Concavity in a coupling for the five-state quantum Potts model on two triangles that share a side

The bonds ⟨ij⟩ are 1–2, 1–3, 2–3, 2–4, 3–4. Each site has one of five colours. A bond with equal colours has energy J, and each change of one site's colour has amplitude −h. Bound the lowest eigenvalue E(J) over the whole range given, and at its midpoint the ground-state mean O of dH/dJ, which is the number of bonds with equal colours.
  (a) h = 1; −5 ≤ J ≤ −3
  (b) h = 2 on sites 1, 4 and 1 elsewhere; 1 ≤ J ≤ 5
  (c) h = 3; −2 ≤ J ≤ 0

Bounds are rounded outwards (lower ones down, upper ones up). Percentages come from the rounded numbers as printed.

(a) No off-diagonal element is positive, so by Perron–Frobenius some ground state is nonnegative and has every symmetry. Up to the site permutations (1 4) and (2 3), and renaming the colours, the amplitudes (with their weights) are ψ₁ on AAAA (5), ψ₂ on AAAB (40), ψ₃ on AABA (40), ψ₄ on AABB (40), ψ₅ on AABC (240), ψ₆ on ABBA (20), ψ₇ on ABBC (60), ψ₈ on ABCA (60), ψ₉ on ABCD (120). The weight w counts the configurations that share an amplitude. H is symmetric for the squared norm Σ wψ², and ⟨H⟩ = Σ wψ(Hψ)/Σ wψ². On the amplitudes, H acts as
  (Hψ)₁ = 5Jψ₁ − 8ψ₂ − 8ψ₃
  (Hψ)₂ = −ψ₁ + (−3 + 3J)ψ₂ − 2ψ₄ − 6ψ₅ − ψ₆ − 3ψ₇
  (Hψ)₃ = −ψ₁ + (−3 + 2J)ψ₃ − 2ψ₄ − 6ψ₅ − ψ₆ − 3ψ₈
  (Hψ)₄ = −2ψ₂ − 2ψ₃ + 2Jψ₄ − 12ψ₅
  (Hψ)₅ = −ψ₂ − ψ₃ − 2ψ₄ + (−6 + J)ψ₅ − ψ₇ − ψ₈ − 4ψ₉
  (Hψ)₆ = −2ψ₂ − 2ψ₃ + Jψ₆ − 6ψ₇ − 6ψ₈
  (Hψ)₇ = −2ψ₂ − 4ψ₅ − 2ψ₆ + (−4 + J)ψ₇ − 4ψ₉
  (Hψ)₈ = −2ψ₃ − 4ψ₅ − 2ψ₆ − 4ψ₈ − 4ψ₉
  (Hψ)₉ = −8ψ₅ − 2ψ₇ − 2ψ₈ − 4ψ₉

For any positive ψ, the lowest level is a weighted average of the entry-by-entry ratios Hψ/ψ, as the overlap of ψ with that nonnegative ground state shows. So the least ratio is a lower bound (Barta). Barta's bound at the two ends:
  at J = −5, ψ = (44, 8, 5, 3, 2, 3, 3, 2, 2) gives Hψ = (−1204, −218, −136, −80, −54, −71, −65, −40, −34) and E ≥ −301/11 ≥ −27.37
  at J = −3, ψ = (60, 24, 17, 15, 11, 12, 11, 9, 8) gives Hψ = (−1228, −489, −348, −304, −222, −238, −225, −170, −160) and E ≥ −348/17 ≥ −20.48
A minimum of linear functions is concave, so in between E lies above the chord through these bounds: E ≥ −10.145 + 3.445J.

The trial state (15, 4, 2, 2, 1, 1, 1, 1, 1) gives
  E ≤ [−3600 − 6560 − 2800 − 1920 − 5280 − 480 − 1320 − 1080 − 1920 + (5625 + 1920 + 320 + 320 + 240 + 20 + 60)J]/(1125 + 640 + 160 + 160 + 240 + 20 + 60 + 60 + 120) = (−24960 + 8505J)/2585,
so −23.925 ≤ E(−4) ≤ −22.81. The midpoint's ground state is a trial state at both ends, so E(midpoint ± s) ≤ E(midpoint) ± sO. Thus (−20.48 + 22.81) ≤ O ≤ (−22.81 + 27.37), or 2.330 ≤ O ≤ 4.560. Numerically (uncertified) E(−4) ≈ −23.078 and O ≈ 3.463, so the range is 64% of |O|.

(b) Now
  (Hψ)₁ = 5Jψ₁ − 16ψ₂ − 8ψ₃
  (Hψ)₂ = −2ψ₁ + (−6 + 3J)ψ₂ − 2ψ₄ − 6ψ₅ − 2ψ₆ − 6ψ₇
  (Hψ)₃ = −ψ₁ + (−3 + 2J)ψ₃ − 4ψ₄ − 12ψ₅ − ψ₆ − 3ψ₈
  (Hψ)₄ = −2ψ₂ − 4ψ₃ + 2Jψ₄ − 18ψ₅
  (Hψ)₅ = −ψ₂ − 2ψ₃ − 3ψ₄ + (−9 + J)ψ₅ − ψ₇ − 2ψ₈ − 6ψ₉
  (Hψ)₆ = −4ψ₂ − 2ψ₃ + Jψ₆ − 12ψ₇ − 6ψ₈
  (Hψ)₇ = −4ψ₂ − 4ψ₅ − 4ψ₆ + (−8 + J)ψ₇ − 4ψ₉
  (Hψ)₈ = −2ψ₃ − 8ψ₅ − 2ψ₆ − 4ψ₈ − 8ψ₉
  (Hψ)₉ = −12ψ₅ − 2ψ₇ − 4ψ₈ − 6ψ₉

Barta's bound at the two ends:
  at J = 1, ψ = (35, 40, 43, 43, 46, 45, 45, 49, 49) gives Hψ = (−809, −912, −994, −994, −1060, −1035, −1035, −1132, −1132) and E ≥ −994/43 ≥ −23.12
  at J = 5, ψ = (13, 21, 29, 28, 38, 35, 34, 53, 52) gives Hψ = (−243, −395, −572, −562, −767, −693, −686, −1060, −1048) and E ≥ −767/38 ≥ −20.19
The chord gives E ≥ −23.8525 + 0.7325J.

The trial state (5, 7, 9, 9, 11, 10, 10, 13, 13) gives
  E ≤ [−4600 − 60480 − 89640 − 89280 − 699600 − 48800 − 146400 − 219960 − 439920 + (625 + 5880 + 6480 + 6480 + 29040 + 2000 + 6000)J]/(125 + 1960 + 3240 + 3240 + 29040 + 2000 + 6000 + 10140 + 20280) = (−1798680 + 56505J)/76025,
so −21.655 ≤ E(3) ≤ −21.42. The ends then give (−20.19 + 21.42)/2 ≤ O ≤ (−21.42 + 23.12)/2, or 0.615 ≤ O ≤ 0.850. Numerically E(3) ≈ −21.433 and O ≈ 0.735, so the range is 32% of |O|.

(c) Now
  (Hψ)₁ = 5Jψ₁ − 24ψ₂ − 24ψ₃
  (Hψ)₂ = −3ψ₁ + (−9 + 3J)ψ₂ − 6ψ₄ − 18ψ₅ − 3ψ₆ − 9ψ₇
  (Hψ)₃ = −3ψ₁ + (−9 + 2J)ψ₃ − 6ψ₄ − 18ψ₅ − 3ψ₆ − 9ψ₈
  (Hψ)₄ = −6ψ₂ − 6ψ₃ + 2Jψ₄ − 36ψ₅
  (Hψ)₅ = −3ψ₂ − 3ψ₃ − 6ψ₄ + (−18 + J)ψ₅ − 3ψ₇ − 3ψ₈ − 12ψ₉
  (Hψ)₆ = −6ψ₂ − 6ψ₃ + Jψ₆ − 18ψ₇ − 18ψ₈
  (Hψ)₇ = −6ψ₂ − 12ψ₅ − 6ψ₆ + (−12 + J)ψ₇ − 12ψ₉
  (Hψ)₈ = −6ψ₃ − 12ψ₅ − 6ψ₆ − 12ψ₈ − 12ψ₉
  (Hψ)₉ = −24ψ₅ − 6ψ₇ − 6ψ₈ − 12ψ₉

Barta's bound at the two ends:
  at J = −2, ψ = (58, 50, 46, 46, 43, 43, 43, 40, 40) gives Hψ = (−2884, −2490, −2311, −2308, −2153, −2156, −2156, −2010, −2010) and E ≥ −201/4 = −50.25
  at J = 0, ψ = (1, 1, 1, 1, 1, 1, 1, 1, 1) gives Hψ = (−48, −48, −48, −48, −48, −48, −48, −48, −48) and E ≥ −48
The chord gives E ≥ −48 + 1.125J.

The trial state (15, 14, 14, 14, 13, 13, 13, 13, 13) gives
  E ≤ [−50400 − 361200 − 361200 − 356160 − 1984320 − 165360 − 491400 − 491400 − 973440 + (5625 + 23520 + 15680 + 15680 + 40560 + 3380 + 10140)J]/(1125 + 7840 + 7840 + 7840 + 40560 + 3380 + 10140 + 10140 + 20280) = (−5234880 + 114585J)/109145,
so −49.125 ≤ E(−1) ≤ −49.01. The ends then give (−48 + 49.01) ≤ O ≤ (−49.01 + 50.25), or 1.010 ≤ O ≤ 1.240. Numerically E(−1) ≈ −49.028 and O ≈ 1.056, so the range is 22% of |O|.